Building a superpotential for a sum of two powers, one function at a time

In the continuum in three dimensions, H = −∇² + V(r) (ħ = 1, mass ½), with V(r) = r³ + √r. Bound the lowest level E with ℓ = 3 and with ℓ = 6 by factorizing H. Errors are relative to the kinetic energy.

Bounds are rounded outwards (lower ones down, upper ones up). Errors come from the printed numbers, unless stated otherwise.

For ℓ = 3 and any φ(r), let A = d/dr − 4/r + φ. On reduced radial functions H = A†A + L, where L = V + φ′ + 8φ/r − φ², so E ≥ inf L (Barta), as A†A ≥ 0. If the solution of Au = 0 has a finite norm and energy, it gives the upper bound ⟨L⟩. Maximizing inf L is a convex problem. Of 35 candidate terms, each step adds the one that does best and can be rounded and proved in interval arithmetic, with near ties going to the shorter formula. A few of the others, picked by rank, are compared with it, using unrounded and uncertified optima. The tables give each step's bounds, L at a few radii, and the time to round and prove the lower bound. Errors are measured from the middle of the node count's interval.

1. Alone, r leaves an error of 4.5%. Using r/√(25 + r²) instead would make it 1.5 times as large, and using r/(25 + r²) instead would make it 2.0 times as large. With φ = 1.6r, L = 14.4 + √r − 2.56r² + r³ ≥ 13.2, tightest at r ≈ 1.6. Here u = r⁴ exp(−0.8r²).
2. Adding r/√(25 + r²) removes 83% of the error. That gain would be 98% as large with r/(25 + r²), under 1% with r^(1/4) and under 1% with a constant. With φ = 4.33r − 14.16r/√(25 + r²), L = 38.97 + √r − 18.7489r² + r³ − 127.44/√(25 + r²) + 122.6256r²/√(25 + r²) − 200.5056r²/(25 + r²) + 14.16r²/(25 + r²)^(3/2) ≥ 13.477, tightest at r ≈ 1.7. Here u = r⁴ exp(14.16√(25 + r²) − 2.165r²).

A validated node count gives 13.534419 < E < 13.534420, with a kinetic energy near 7.49.
step | lower | error | upper | error | L(0.7) | L(1.2) | L(1.6) | L(2) | L(3) | time
1 | 13.2 | 4.5% | 13.566 | 0.42% | 14.33 | 13.54 | 13.21 | 13.57 | 20.09 | 10 ms
2 | 13.477 | 0.77% | 13.53476 | 0.0045% | 13.822 | 13.582 | 13.482 | 13.514 | 13.945 | 80 ms

For ℓ = 6, L = V + φ′ + 14φ/r − φ².

1. Alone, r leaves an error of 2.9%. Using r/√(25 + r²) instead would make it 1.7 times as large, and using r/(25 + r²) instead would make it 2.3 times as large. With φ = 1.8r, L = 27 + √r − 3.24r² + r³ ≥ 23.42, tightest at r ≈ 2.1. Here u = r⁷ exp(−0.9r²).
2. Adding r/(25 + r²) removes 94% of the error. That gain would be 97% as large with r/√(25 + r²). With φ = 3.04r − 36.35r/(25 + r²), L = 45.6 + √r − 9.2416r² + r³ − 545.25/(25 + r²) + 221.008r²/(25 + r²) − 1248.6225r²/(25 + r²)² ≥ 23.788, tightest at r ≈ 2.1. Here u = r⁷ (25 + r²)^(18.175) exp(−1.52r²).
3. Adding a constant removes 66% of the error. That gain would be about as large with r e^(−4r²). With φ = 3.093r − 37.96r/(25 + r²) + 0.0006, L = 0.0084/r + 46.39499964 + √r − 0.0037116r − 9.566649r² + r³ − 569.4/(25 + r²) + 0.045552r/(25 + r²) + 234.82056r²/(25 + r²) − 1365.0416r²/(25 + r²)² ≥ 23.8042, tightest at r ≈ 1.9 and 3.2.

A validated node count gives 23.8127320 < E < 23.8127321, with a kinetic energy near 13.6.
step | lower | error | upper | error | L(1) | L(1.6) | L(2) | L(2.4) | L(3) | time
1 | 23.42 | 2.9% | 23.834 | 0.16% | 25.76 | 24.07 | 23.45 | 23.71 | 26.57 | 20 ms
2 | 23.788 | 0.18% | 23.812816 | 0.00062% | 24.040 | 23.839 | 23.791 | 23.800 | 23.902 | 70 ms
3 | 23.8042 | 0.063% | 23.812746 | 0.00010% | 23.947 | 23.8182 | 23.8046 | 23.8131 | 23.8067 | 0.1 s

These factorizations alone put the excitation energy between 10.269 and 10.336.